Josephson array at offset charge 1/2 on the triangular lattice: moment bootstrap

On the infinite triangular lattice, each site has a phase θ and an integer charge n = −i∂/∂θ. A site has 6 neighbours. With ν = n − 1/2 and θ_ij = θ_i − θ_j,
H = ½ Σ ν_i² − 0.1 Σ_⟨ij⟩ cos θ_ij.
Bound the ground-state energy per site, e.

Bounds and proved ranges are rounded outwards (lower ends down, upper ends up). Gaps come from the rounded bounds.

A first lower bound is an uncertainty relation. Let C + iS = 0.1 Σ_j exp i(θ − θ_j) around a site, so that C² + S² ≤ 0.36. For A = ν − i(2/3)S, A†A ≥ 0 reads ν² ≥ (2/3)C − (4/9)S². A site's energy is at least ½ν² − ½C ≥ (2/9)C² − (1/6)C − 0.08, so e ≥ −0.11125. Using instead ν² ≥ 1/4 and C ≤ 0.6 gives −0.175.

Trial states give the upper bounds 0.0258 from a mean-field product with ⟨n⟩ = 0.50 and |⟨exp iθ⟩| = 0.64; 0.0233 from a product of clusters of 4 sites.

The bootstrap works with the moments of a large periodic lattice's ground state, which stays a ground state when averaged over the space group, complex conjugation, the global phase and (θ, ν) → (−θ, −ν). Let 1 be a neighbour of site 0, with a prime for another such neighbour, and average over the choices. Products are Weyl-ordered. Then
e = ½⟨ν²⟩ − 0.3⟨cos(θ₀ − θ₁)⟩.
Minimizing this under constraints that the ground state obeys gives a lower bound. For any operators O, the matrix ⟨O†O′⟩ is positive (positivity), and ⟨[H, O]⟩ = 0 (stationarity). As no O can lower the energy, the matrix G(O, O′) = ½⟨O†[H, O′] + O′†[H, O]⟩ is positive too (stability). For example,
⟨[H, ν₀ exp i(θ₀ − θ₁)]⟩ = −0.05 − ¼⟨cos(θ₁ − θ₁′)⟩ − ⟨ν₀ν₁ cos(θ₀ − θ₁)⟩ + ⟨ν₀² cos(θ₀ − θ₁)⟩ + 0.05⟨cos(2θ₀ − 2θ₁)⟩ + ¼⟨cos(2θ₀ − θ₁ − θ₁′)⟩ = 0
G(ν, ν) = 0.3⟨cos(θ₀ − θ₁)⟩
G(exp(iθ), exp(iθ)) = 1/2
G(ν exp(iθ), ν exp(iθ)) = 1/8 + (3/2)⟨ν²⟩ + 0.3⟨cos(θ₀ − θ₁)⟩
G(exp(iθ), ν exp(iθ)) = 1/4 + ⟨ν²⟩

The first rung is positivity for the operators 1, ν₀, and ν_j and exp ±iθ_0j for the 6 neighbours j of site 0. Later rungs add stationarity and stability, which grow with the moments in use, and these groups of operators (not counting any that the first rung has):
phases (19 operators): exp iθ within two steps
far (60 operators): ν and exp iθ_ij on bonds with an end within one step
two-step (54 operators): exp iθ_ik for two-step paths ijk that contain site 0
doubles (12 operators): exp 2iθ_ij on bonds at site 0
kicks (38 operators): exp iθ_i times 1, ν_i, ν_j or exp iθ_ij on the same bonds
currents (24 operators): ν_i exp ±iθ_ij there
integers: ⟨O†N(N − 1)O′⟩ is positive for phase factors O, as N = n₀ or n₀ + n_j is a whole number
Each dual certificate is checked in interval arithmetic. Its residual is controlled by a priori bounds from ⟨ν²⟩ ≤ 0.86, which holds because e is at most the energy of n = 0.

Each row keeps the earlier constraints. Where there was a choice, the first column shows the gap that each candidate would leave, and the best was taken. Gaps to 0.0233 are relative to the best trial state's gain over the state n = 0, which is 1/8 − 0.0233 = 0.1017.
gap if added | added | moments | largest matrix | e ≥ | gap | seconds (other candidates excluded)
– | first rung | 11 | 20 | −0.0730 | 95% | 0.01
phases 95%, far 91%, two-step 81%, doubles 78%, kicks 62%, currents 62%, integers 74%, stationarity 95%, stability 95% | kicks | 33 | 38 | −0.0393 | 62% | 0.03
phases 60%, far 62%, two-step 61%, doubles 62%, currents 62%, integers 34%, stationarity 60%, stability 61% | integers | 76 | 38 | −0.0114 | 34% | 0.04
phases 30%, far 34%, two-step 34%, doubles 34%, currents 26%, stationarity 31%, stability 32% | currents | 79 | 44 | −0.0027 | 26% | 0.06
phases 21%, far 22%, two-step 20%, doubles 25%, stationarity 25%, stability 25% | two-step | 363 | 98 | 0.0034 | 20% | 0.3
phases 20%, far 19%, doubles 19%, stationarity 19%, stability 20% | far | 420 | 146 | 0.0040 | 19% | 0.5
phases 19%, doubles 19%, stationarity 18%, stability 19% | stationarity | 420 | 146 | 0.0046 | 18% | 0.5
phases 18%, doubles 18%, stability 18% | stability | 577 | 146 | 0.0049 | 18% | 1
phases 18%, doubles 18% | doubles | 658 | 158 | 0.0054 | 18% | 2
– | phases | 678 | 158 | 0.0054 | 18% | 2
The last rung has 49 stationarity equations. Its gap is 52% without integers, 24% without currents, 19% without two-step, 19% without far and still 18% without any one of stability, doubles, stationarity, kicks or phases.

Some optimal moments of the first and last rungs follow. They are uncertified, and quantities at an optimum use their unrounded values. Extremizing a moment on the last rung, with the energy held below the best trial state's, proves a range for it. A dash marks a first-rung moment that isn't in e.
moment | first rung | last rung | proved range
⟨ν²⟩ | 0.113 | 0.288 | 0.263 to 0.350
⟨cos(θ₀ − θ₁)⟩ | 0.43 | 0.46 | 0.36 to 0.51
⟨ν₀ν₁⟩ | – | −0.03 | −0.08 to 0.07
⟨cos(2θ₀ − 2θ₁)⟩ | – | 0.03 | −0.03 to 0.08
At the last optimum, G(exp(iθ), ν exp(iθ))² ≤ G(exp(iθ), exp(iθ)) G(ν exp(iθ), ν exp(iθ)) reads 0.538² ≤ 0.500 × 0.695. In all, 0.0054 ≤ e ≤ 0.0233.

With kicks, integers, currents, two-step and far added, at other Josephson couplings:
factor | e ≥ | trial state's e | ⟨ν²⟩
1/4 | 0.0994 | 0.1043 | 0.249 to 0.274
1/2 | 0.0706 | 0.0804 | 0.249 to 0.312
2 | −0.154 | −0.120 | 0.26 to 0.59
4 | −0.536 | −0.498 | 0.38 to 0.86